Ground-state phase diagram of the Ising model on the chain

The infinite chain has a site at every integer x, and R is the distance between two sites. Each site has a spin σ = ±1, and H = Σ J σᵢσⱼ, counting each pair once, with couplings labelled by symmetry class.

class | R² | example | pairs per site
1 | 1 | 0 to 1 | 1
3 | 9 | 0 to 3 | 1
5 | 25 | −4 to 1 | 1
6 | 36 | −4 to 2 | 1

Bound the ground-state energy per site, E₀, for all real J₁, J₃, J₅ and J₆.

With spatial averages C = ⟨σᵢσⱼ⟩, the energy per site is E = J₁C₁ + J₃C₃ + J₅C₅ + J₆C₆. An inequality that holds in every state of a small cluster can be averaged over all the cluster's symmetry images. That makes it a linear constraint on these moments in any configuration, periodic or not. Below, a, b, c, … are the values on a cluster's sites, in order, and brackets give the classes of their pairs.

On the straight row a at −5, b at 0, c at 1 [bc in class 1; ab in 5; ac in 6], ⟨(a−b+c)²⟩ = 3 − 2C₁ − 2C₅ + 2C₆ ≥ 1, as the sum is odd, so L₁ = 1 − C₁ − C₅ + C₆ ≥ 0.
On the sites of L₁, (a+b−c)² ≥ 1 gives L₂ = 1 − C₁ + C₅ − C₆ ≥ 0.
On the straight row a at −3, b at 0, c at 3 [ab, bc in 3; ac in 6], (a−b+c)² ≥ 1 gives L₃ = 1 − 2C₃ + C₆ ≥ 0.
On the sites of L₃, (a+b+c)² ≥ 1 gives L₄ = 1 + 2C₃ + C₆ ≥ 0.
On the sites of L₁, (b+c−a)² ≥ 1 gives L₅ = 1 + C₁ − C₅ − C₆ ≥ 0.
On the sites of L₁, (a+b+c)² ≥ 1 gives L₆ = 1 + C₁ + C₅ + C₆ ≥ 0.
On the straight row a at 2, b at 1, c at 0, d at −1 [ab, bc, cd in 1; da in 3], one of a = b, b = c, c = d, d ≠ a must fail. Their failure rates obey 3(1 − C₁)/2 + (1 + C₃)/2 ≥ 1, or L₇ = 2 − 3C₁ + C₃ ≥ 0.
On the straight row a at 2, b at −1, c at 0, d at 1 [bc, cd, da in 1; ab in 3], one of a = b, b ≠ c, c ≠ d, d ≠ a must fail. Their failure rates obey (1 − C₃)/2 + 3(1 + C₁)/2 ≥ 1, or L₈ = 2 + 3C₁ − C₃ ≥ 0.
On the straight row a at −2, b at −1, c at 0, d at 1, e at 2, f at 3, add these lines, whose means follow the arrows:
  −(ab + bc + cd + de + ef) → −5C₁
  −be − 2(ad + cf) → −5C₃
  4af → 4C₅
  bd + ce − (ac + df) → 0, in a further class 2, with R² = 4
Over 2⁶ states the least sum is −6, so L₉ = 6 − 5C₁ − 5C₃ + 4C₅ ≥ 0.
On the sites of L₉, add:
  ab + bc + cd + de + ef → 5C₁
  2(ad + cf) + be → 5C₃
  −4af → −4C₅
  bd + ce − (ac + df) → 0, in class 2
Over 2⁶ states the least sum is −6, so L₁₀ = 6 + 5C₁ + 5C₃ − 4C₅ ≥ 0.
On the straight row a at −3, b at −2, c at 0, d at 1, e at 2, f at 3, add:
  −2(ab + ef) − 4(cd + de) → −12C₁
  2(ac + cf) + bd → 5C₃
  −ae − 2bf → −3C₅
  2af → 2C₆
  2ce − 2bc → 0, in class 2
  be − ad → 0, in a further class 4, with R² = 16
Over 2⁶ states the least sum is −8, so L₁₁ = 8 − 12C₁ + 5C₃ − 3C₅ + 2C₆ ≥ 0.
On the sites of L₁₁, add:
  4(cd + de) + 2(ab + ef) → 12C₁
  −bd − 2(ac + cf) → −5C₃
  2bf + ae → 3C₅
  2af → 2C₆
  2ce − 2bc → 0, in class 2
  be − ad → 0, in class 4
Over 2⁶ states the least sum is −8, so L₁₂ = 8 + 12C₁ − 5C₃ + 3C₅ + 2C₆ ≥ 0.

These enclose a polytope with 10 vertices. As E is linear, its least value at a vertex bounds E₀ from below.

vertex | k with Lₖ = 0 | C₁ | C₃ | C₅ | C₆ | E
I | 1, 2, 3, 5, 7, 9, 11 | 1 | 1 | 1 | 1 | J₁ + J₃ + J₅ + J₆
II | 2, 4, 5, 6, 8, 10, 12 | −1 | −1 | −1 | 1 | J₆ − J₁ − J₃ − J₅
III | 2, 3, 5, 8, 12 | −1/3 | 1 | −1/3 | 1 | (3J₃ + 3J₆ − J₁ − J₅)/3
IV | 1, 4, 5, 10, 11 | 1/5 | −3/5 | 1 | 1/5 | (J₁ − 3J₃ + 5J₅ + J₆)/5
V | 1, 3, 5, 8, 10 | −3/5 | 1/5 | 1 | −3/5 | (J₃ + 5J₅ − 3J₁ − 3J₆)/5
VI | 2, 4, 5, 7, 11 | 1/3 | −1 | 1/3 | 1 | (J₁ − 3J₃ + J₅ + 3J₆)/3
VII | 2, 4, 6, 7, 9 | 3/5 | −1/5 | −1 | −3/5 | (3J₁ − J₃ − 5J₅ − 3J₆)/5
VIII | 2, 3, 6, 9, 12 | −1/5 | 3/5 | −1 | 1/5 | (3J₃ + J₆ − J₁ − 5J₅)/5
IX | 1, 3, 4, 6, 7, 9, 11 | 2/3 | 0 | −2/3 | −1 | (2J₁ − 2J₅ − 3J₆)/3
X | 1, 3, 4, 6, 8, 10, 12 | −2/3 | 0 | 2/3 | −1 | (2J₅ − 2J₁ − 3J₆)/3

Periodic structures realize these:
I: σ = +1 everywhere.
II: σ = −1 only where x ≡ 0 mod 2 (2-site cell).
III: σ = +1 only where x ≡ 0 mod 3 (3-site cell).
IV: σ = −1 only where x ≡ 0, 1 mod 5 (5-site cell).
V: σ = −1 only where x ≡ 0, 2 mod 5 (5-site cell).
VI: σ = −1 only where x ≡ 0, 1, 2 mod 6 (6-site cell).
VII: σ = −1 only where x ≡ 0, 1, 2, 3, 4 mod 10 (10-site cell).
VIII: σ = −1 only where x ≡ 0, 1, 3, 4, 7 mod 10 (10-site cell).
IX: σ = −1 only where x ≡ 0, 1, 2, 3, 4, 5 mod 12 (12-site cell).
X: σ = −1 only where x ≡ 0, 1, 3, 5, 8, 10 mod 12 (12-site cell).

As all 10 are realized, the bound is always exact. A realized vertex is a ground state wherever no adjacent vertex (in brackets) is lower, for example:
VIII: 3J₁ + J₃ + 5J₅ + 2J₆ ≥ 0 (I), J₆ ≥ J₁ + 2J₃ (II), 3J₃ + 5J₅ + 6J₆ ≥ J₁ (III), J₁ ≥ J₃ + J₆ (VII), 13J₁ + 5J₅ ≥ 9J₃ + 18J₆ (IX), 25J₅ ≥ 7J₁ + 9J₃ + 18J₆ (X).
IX: J₁ + 3J₃ + 5J₅ + 6J₆ ≥ 0 (I), 25J₅ + 18J₆ ≥ 7J₁ + 9J₃ (IV), 3J₅ + 6J₆ ≥ J₁ + 3J₃ (VI), 6J₆ ≥ J₁ + 3J₃ + 5J₅ (VII), 9J₃ + 18J₆ ≥ 13J₁ + 5J₅ (VIII), J₅ ≥ J₁ (X).
X: 6J₆ ≥ J₁ + 3J₃ + 5J₅ (II), J₁ + 3J₃ + 6J₆ ≥ 3J₅ (III), 13J₁ + 5J₅ + 18J₆ ≥ 9J₃ (IV), J₁ + 3J₃ + 5J₅ + 6J₆ ≥ 0 (V), 7J₁ + 9J₃ + 18J₆ ≥ 25J₅ (VIII), J₁ ≥ J₅ (IX).

The last table starts from the box in which each moment has its own range, and admits the Lₖ by cluster size. It counts the region's vertices and those that a structure realizes. The searches whose results were kept took 0.3 s.

inequalities | vertices | realized | relative volume
none | 16 | 2 | 7.58
up to 3 sites | 6 | 2 | 1.26
up to 4 sites | 12 | 8 | 1.06
up to 6 sites | 10 | 10 | 1.00